Moment hierarchy for a compass-type model on the pyrochlore lattice, K = (1, 1)

Spins 1/2 with Pauli matrices σ = (X, Y, Z) sit on the infinite pyrochlore lattice (corner-sharing tetrahedra). Its 3D cell has four sites (A1 to A4), and A2(0,0,−1) is A2 shifted by (0,0,−1) cells. Each cell's twelve bonds form two symmetry classes:
class 1, K₁ = 1: x-bonds A1–A2, A1–A2(0,0,−1), A1–A3, A1–A3(1,0,0), A2–A4, A2–A4(0,1,1), A3–A4, A3–A4(−1,1,0) (making a connected net)
class 2, K₂ = 1: y-bonds A1–A4, A2–A3; z-bonds A1–A4(0,1,0), A2–A3(1,0,1) (making chains)
H = Σ K σᵞᵢσᵞⱼ counts each bond once. Here γ is the bond's own axis. Bound the ground-state energy per site, e.

Bounds and proved ranges are rounded outwards (lower ends down, upper ends up). Gaps and percentages come from the printed numbers.

Let k₁, k₂ be the means of ⟨σᵞσᵞ⟩ over each class. Then e = 2k₁ + k₂. A symmetry that permutes the bonds' axes permutes X, Y and Z with them, by a rotation that includes time reversal if the permutation is odd. Squares give a first bound. Products are symmetrized, so that anticommuting strings cancel, and a string outside H is bounded by ±1.
Call A1 site 0 and A2, A3, A2(0,0,−1), A3(1,0,0), A4, A4(0,1,0) sites 1 to 6, with T₁ = X₀X₁+X₀X₂+X₀X₃+X₀X₄ and T₂ = Y₀Y₅+Z₀Z₆. For V = 4.2 + T₁ + T₂,
  0 ≤ V² = 17.64 + 8.4 T₁ + 8.4 T₂ + T₁² + 2T₁T₂ + T₂².
On average T₁ = 4k₁, T₂ = 2k₂, T₁² ≤ 16, T₁T₂ = 0 and T₂² = 2, so 33.6 k₁ + 16.8 k₂ ≥ −35.64.
Multiplying by 5/84 gives e ≥ −2.1215.

Any state bounds e from above. These repeat a unit along the given cell vectors, perhaps with commuting or disjoint gates on top, so that interval arithmetic can evaluate them on the infinite lattice.
optimized unit | repeated by | e ≤
four unentangled spins | (1,0,0) (0,1,0) (0,0,1) | −2 + 10⁻⁶
four spins with 12 commuting gates exp(−iθSᶻSᶻ), one a bond, in local axes | (1,0,0) (0,1,0) (0,0,1) | −2.0620
one 16-site cluster | (1,1,1) (1,0,−1) (1,−1,1) | −2.0390
one 16-site cluster joined by three 4-site gates | (1,1,1) (1,0,−1) (1,−1,1) | −2.0624

The matrix ⟨P†Q⟩ over any list of operators is positive semidefinite in every state. A ground state averaged over symmetries keeps its energy, so entries can be equated under translations and 16 point operations, and many vanish or coincide by spin symmetries and time reversal. Optimizing over the remaining entries, or moments, is a semidefinite program, whose dual certificate is verified in interval arithmetic. The list is centred on A1, with 1 included, and reach is the sum of an operator's sites' distances from the centre, in bonds. For example, with A1, A2, A4, A4(0,1,0) as sites 0 to 3, the matrix's real part includes
P \ Q | X₀ | X₁ | iY₀Z₃ | iZ₀Y₂
X₀ | 1 | k₁ | −k₂ | k₂
X₁ | k₁ | 1 | 0 | 0
iY₀Z₃ | −k₂ | 0 | 1 | 0
iZ₀Y₂ | k₂ | 0 | 0 | 1

rung | operators added (how many) | moments | e ≥ | relative gap to −2.0624 | uncertified k₁, k₂ | seconds
1 | X, Y, Z to reach 1 (21); H's own bond strings to reach 1 (6) | 9 | −2.1214 | 2.9% | −0.94, −0.24 | <0.1
2 | X, Y, Z to reach 3 (219); H's own bond strings to reach 4 (48) | 212 | −2.1214 | 2.9% | −0.94, −0.24 | 0.2
3 | other Pauli strings on bonds to reach 4 (384) | 527 | −2.0714 | 0.44% | −0.96, −0.14 | 0.4
4 | products of spins two steps apart to reach 2 (243) | 1010 | −2.0658 | 0.16% | −0.97, −0.13 | 0.8
5 | three-spin products to reach 2 (405) | 1328 | −2.0635 | 0.053% | −0.97, −0.13 | 2
6 | H's own bond strings to reach 5 (102); other Pauli strings on bonds to reach 5 (816); three-spin products to reach 4 (1917) | 6525 | −2.0628 | 0.019% | −0.97, −0.13 | 67
Three-spin products live on connected triples.

Starting from rung 5's −2.0635, each group of operators is either dropped or extended by one shell, and the extensions' gains were used to choose rung 6:
operators | e ≥ if dropped | next reach (how many) | moments | e ≥ if extended
X, Y, Z | −2.0636 | 4 (453) | 2139 | −2.0635
H's own bond strings | −2.0636 | 5 (102) | 1830 | −2.0633
other Pauli strings on bonds | −2.0643 | 5 (816) | 1899 | −2.0632
products of spins two steps apart | −2.0636 | 3 (567) | 2130 | −2.0633
three-spin products | −2.0658 | 3 (945) | 1890 | −2.0630
Dropping three-spin products costs most, 0.0023 or 209% of that rung's gap. Of the extensions that were run, that of three-spin products gains most, 0.0005 or 45% of that rung's gap. Adding other Pauli strings on bonds gained 0.05 at first, but only 0.0008 of that is lost by dropping them now.

Rung 6 raises the −2.1215 worked out above to −2.0628, with a separate certificate that isn't printed. So −2.0628 ≤ e ≤ −2.0624. Diagonalizing 16 sites with periods (1,1,1) (1,−1,1) (1,−1,−1) gives an uncertified −2.0628. Minimizing and maximizing a mean under rung 5 and e ≤ −2.0624 bounds it too.
symmetry-averaged mean | rung 6, uncertified | best trial state | proved range
k₁ | −0.968 | −0.969 | −0.976 to −0.958
k₂ | −0.126 | −0.125 | −0.146 to −0.112

At other values of K₂, rung 5 and a state with commuting gates, its repeating unit and angles chosen afresh for each row, give these bounds, beside the rung's uncertified means:
K₂ | e ≥ | e ≤ | relative gap | k₁ | k₂
0.25 | −2.0040 | −2.0039 | 0.0050% | −1.00 | −0.03
0.5 | −2.0157 | −2.0155 | 0.0099% | −0.99 | −0.06
0.75 | −2.0355 | −2.0350 | 0.025% | −0.98 | −0.10
1.25 | −2.0999 | −2.0964 | 0.17% | −0.95 | −0.16
1.5 | −2.1450 | −2.1381 | 0.32% | −0.92 | −0.20
2 | −2.2619 | −2.2422 | 0.88% | −0.86 | −0.27